Bazley against Temple for masses 1/2, 1 and ∞ and charges −2, −1 and 20

In the 3D continuum (ħ = 1), three particles with masses 1/2, 1 and ∞ and charges −2, −1 and 20 have
H = p₁² + p₂²/2 + 2/r₁₂ − 40/r₁₃ − 20/r₂₃.
E is the bottom of the spectrum, with particle 3 fixed.

Final and intermediate bounds are rounded outwards (lower ones down, upper ones up). Gaps come from the printed bounds.

1. Bazley's projection. Without 2/r₁₂ the ground state is exp(−20r₁₃ − 20r₂₃), at −400 − 200 = −600, and the next level is 150 higher. That alone gives E ≥ −600. The bare ground state has ⟨r₁₂⟩ = 35/(16·20) = 7/64, so by Cauchy–Schwarz 2/r₁₂ is at least 2/(7/64) times its projector. That lifts this one state and leaves the next level where it is.
E ≥ −600 + min(2/(7/64), 150) = −4072/7 ≥ −581.72. It also shows that H's second level is at least −450.

2. Unscreened exponents. For ψ = exp(−20r₁₃ − 20r₂₃),
Hψ/ψ = −600 + 2/r₁₂.
1/r₁₃ has mean and standard deviation 20, and 1/r₂₃ has 20, independently.
⟨1/r₁₂⟩ = 5·20/8 = 12.5
⟨1/r₁₂²⟩ = 2·20²/3 ≈ 266.667, so Var(1/r₁₂) ≈ 110.42
⟨1/(r₁₂r₁₃)⟩ = ⟨1/(r₁₂r₂₃)⟩ = 3·20²/4 = 300, so each covariance is about 50
H's mean is −600 + 2·12.5, or −575, so E ≤ −575. Its variance, about 4·110.42, is at most 441.7.
Temple's inequality, mean − variance/(second level − mean), gives E ≥ −575 − 441.7/(575 − 450) ≥ −578.54.

3. Screened exponents. For ψ = exp(−19.7r₁₃ − 19.4r₂₃),
Hψ/ψ = −576.27 − 0.6/r₁₃ − 0.6/r₂₃ + 2/r₁₂.
1/r₁₃ has mean and standard deviation 19.7, and 1/r₂₃ has 19.4, independently.
⟨1/r₁₂⟩ = 19.7·19.4·(19.7² + 3·19.7·19.4 + 19.4²)/39.1³ ≈ 12.2179
⟨1/r₁₂²⟩ = 2·382.18²·764.45/11.73² − 8·382.18⁴·ln(19.7/19.4)/11.73³ ≈ 254.769, so Var(1/r₁₂) ≈ 105.49
⟨1/(r₁₂r₁₃)⟩ = 19.7²·19.4·58.5/39.1² ≈ 288.096, so their covariance is about 47.403
⟨1/(r₁₂r₂₃)⟩ = 19.4²·19.7·58.8/39.1² ≈ 285.163, so their covariance is about 48.136
H's mean is −576.27 − 0.6·19.7 − 0.6·19.4 + 2·12.2179, between −575.30 and −575.29, so E ≤ −575.29. Its variance, about (0.6·19.7)² + (0.6·19.4)² + 4·105.49 − 2.4·47.403 − 2.4·48.136, is at most 467.9.
Temple's inequality gives E ≥ −575.30 − 467.9/(575.29 − 450) ≥ −579.04.

4. Retuned exponents, aimed at Temple's bound. For ψ = exp(−19.9r₁₃ − 19.8r₂₃),
Hψ/ψ = −592.03 − 0.2/r₁₃ − 0.2/r₂₃ + 2/r₁₂.
1/r₁₃ has mean and standard deviation 19.9, and 1/r₂₃ has 19.8, independently.
⟨1/r₁₂⟩ = 19.9·19.8·(19.9² + 3·19.9·19.8 + 19.8²)/39.7³ ≈ 12.40616
⟨1/r₁₂²⟩ = 2·394.02²·788.05/3.97² − 8·394.02⁴·ln(19.9/19.8)/3.97³ ≈ 262.6780, so Var(1/r₁₂) ≈ 108.77
⟨1/(r₁₂r₁₃)⟩ = 19.9²·19.8·59.5/39.7² ≈ 296.0106, so their covariance is about 49.128
⟨1/(r₁₂r₂₃)⟩ = 19.8²·19.9·59.6/39.7² ≈ 295.0181, so their covariance is about 49.376
H's mean is −592.03 − 0.2·19.9 − 0.2·19.8 + 2·12.40616, between −575.16 and −575.15, so E ≤ −575.15. Its variance, about (0.2·19.9)² + (0.2·19.8)² + 4·108.77 − 0.8·49.128 − 0.8·49.376, is at most 387.8.
Temple's inequality gives E ≥ −575.16 − 387.8/(575.15 − 450) ≥ −578.26.

Result: −578.26 ≤ E ≤ −575.29. Relative to the trial state's total binding, 575.29, the gaps are 4.3% (no repulsion), 1.1% (Bazley), 0.56% (Temple, unscreened exponents), 0.65% (Temple, screened exponents) and 0.52% (Temple, retuned exponents). A large basis gives −575.46 (uncertified), 2.8 above the lower bound and 0.17 below the upper. By Eckart's inequality, the ground state's weight in exp(−19.7r₁₃ − 19.4r₂₃) is at least (575.29 − 450)/(578.26 − 450) ≥ 0.976.

Second case. Three particles with masses 1/2, 1 and ∞ and charges −3/2, −1 and 20 have
H = p₁² + p₂²/2 + 3/(2r₁₂) − 30/r₁₃ − 20/r₂₃.

1. Bazley's projection. Without 3/(2r₁₂) the ground state is exp(−15r₁₃ − 20r₂₃), at −225 − 200 = −425, and the next level is 150 higher. That alone gives E ≥ −425. The bare ground state has ⟨r₁₂⟩ = 3/30 + 3/40 − (3·15² + 7·15·20 + 3·20²)/(2·35³) ≤ 0.1287, so by Cauchy–Schwarz 3/(2r₁₂) is at least (3/2)/0.1287 times its projector.
E ≥ −425 + min((3/2)/0.1287, 150) ≥ −413.35. It also shows that H's second level is at least −275.

2. Unscreened exponents. For ψ = exp(−15r₁₃ − 20r₂₃),
Hψ/ψ = −425 + 3/(2r₁₂).
1/r₁₃ has mean and standard deviation 15, and 1/r₂₃ has 20, independently. Particle 2's cloud has the potential 1/r − (20 + 1/r)e^(−40r), and ⟨1/r₁₂²⟩ = ∫k dk/((1 + k²/900)(1 + k²/1600))².
⟨1/r₁₂⟩ = 15·20·(15² + 3·15·20 + 20²)/35³ ≈ 10.67055
⟨1/r₁₂²⟩ = 2·300²·625/175² − 8·300⁴·ln(20/15)/175³ ≈ 195.1164, so Var(1/r₁₂) ≈ 81.256
⟨1/(r₁₂r₁₃)⟩ = 15²·20·55/35² ≈ 202.0408, so their covariance is about 41.983
⟨1/(r₁₂r₂₃)⟩ = 20²·15·50/35² ≈ 244.8980, so their covariance is about 31.487
H's mean is −425 + (3/2)·10.67055, between −409.00 and −408.99, so E ≤ −408.99. Its variance, about (9/4)·81.256, is at most 182.9.
Temple's inequality, mean − variance/(second level − mean), gives E ≥ −409.00 − 182.9/(408.99 − 275) ≥ −410.37.

3. Screened exponents. For ψ = exp(−14.7r₁₃ − 19.7r₂₃),
Hψ/ψ = −410.135 − 0.6/r₁₃ − 0.3/r₂₃ + 3/(2r₁₂).
1/r₁₃ has mean and standard deviation 14.7, and 1/r₂₃ has 19.7, independently.
⟨1/r₁₂⟩ = 14.7·19.7·(14.7² + 3·14.7·19.7 + 19.7²)/34.4³ ≈ 10.47843
⟨1/r₁₂²⟩ = 2·289.59²·604.18/172² − 8·289.59⁴·ln(19.7/14.7)/172³ ≈ 188.1804, so Var(1/r₁₂) ≈ 78.383
⟨1/(r₁₂r₁₃)⟩ = 14.7²·19.7·54.1/34.4² ≈ 194.6172, so their covariance is about 40.584
⟨1/(r₁₂r₂₃)⟩ = 19.7²·14.7·49.1/34.4² ≈ 236.7088, so their covariance is about 30.284
H's mean is −410.135 − 0.6·14.7 − 0.3·19.7 + (3/2)·10.47843, between −409.15 and −409.14, so E ≤ −409.14. Its variance, about (0.6·14.7)² + (0.3·19.7)² + (9/4)·78.383 − 1.8·40.584 − 0.9·30.284, is at most 188.8.
Temple's inequality gives E ≥ −409.15 − 188.8/(409.14 − 275) ≥ −410.56.

4. Retuned exponents, aimed at Temple's bound. For ψ = exp(−14.9r₁₃ − 20r₂₃),
Hψ/ψ = −422.01 − 0.2/r₁₃ + 3/(2r₁₂).
1/r₁₃ has mean and standard deviation 14.9, and 1/r₂₃ has 20, independently.
⟨1/r₁₂⟩ = 14.9·20·(14.9² + 3·14.9·20 + 20²)/34.9³ ≈ 10.62777
⟨1/r₁₂²⟩ = 2·298²·622.01/177.99² − 8·298⁴·ln(20/14.9)/177.99³ ≈ 193.5913, so Var(1/r₁₂) ≈ 80.642
⟨1/(r₁₂r₁₃)⟩ = 14.9²·20·54.9/34.9² ≈ 200.1355, so their covariance is about 41.782
⟨1/(r₁₂r₂₃)⟩ = 20²·14.9·49.8/34.9² ≈ 243.6827, so their covariance is about 31.127
H's mean is −422.01 − 0.2·14.9 + (3/2)·10.62777, between −409.05 and −409.04, so E ≤ −409.04. Its variance, about (0.2·14.9)² + (9/4)·80.642 − 0.6·41.782, is at most 165.3.
Temple's inequality gives E ≥ −409.05 − 165.3/(409.04 − 275) ≥ −410.29.

Result: −410.29 ≤ E ≤ −409.14. Relative to the trial state's total binding, 409.14, the gaps are 3.9% (no repulsion), 1.0% (Bazley), 0.30% (Temple, unscreened exponents), 0.35% (Temple, screened exponents) and 0.28% (Temple, retuned exponents). A large basis gives −409.23 (uncertified). By Eckart's inequality, the ground state's weight in exp(−14.7r₁₃ − 19.7r₂₃) is at least (409.14 − 275)/(410.29 − 275) ≥ 0.9914.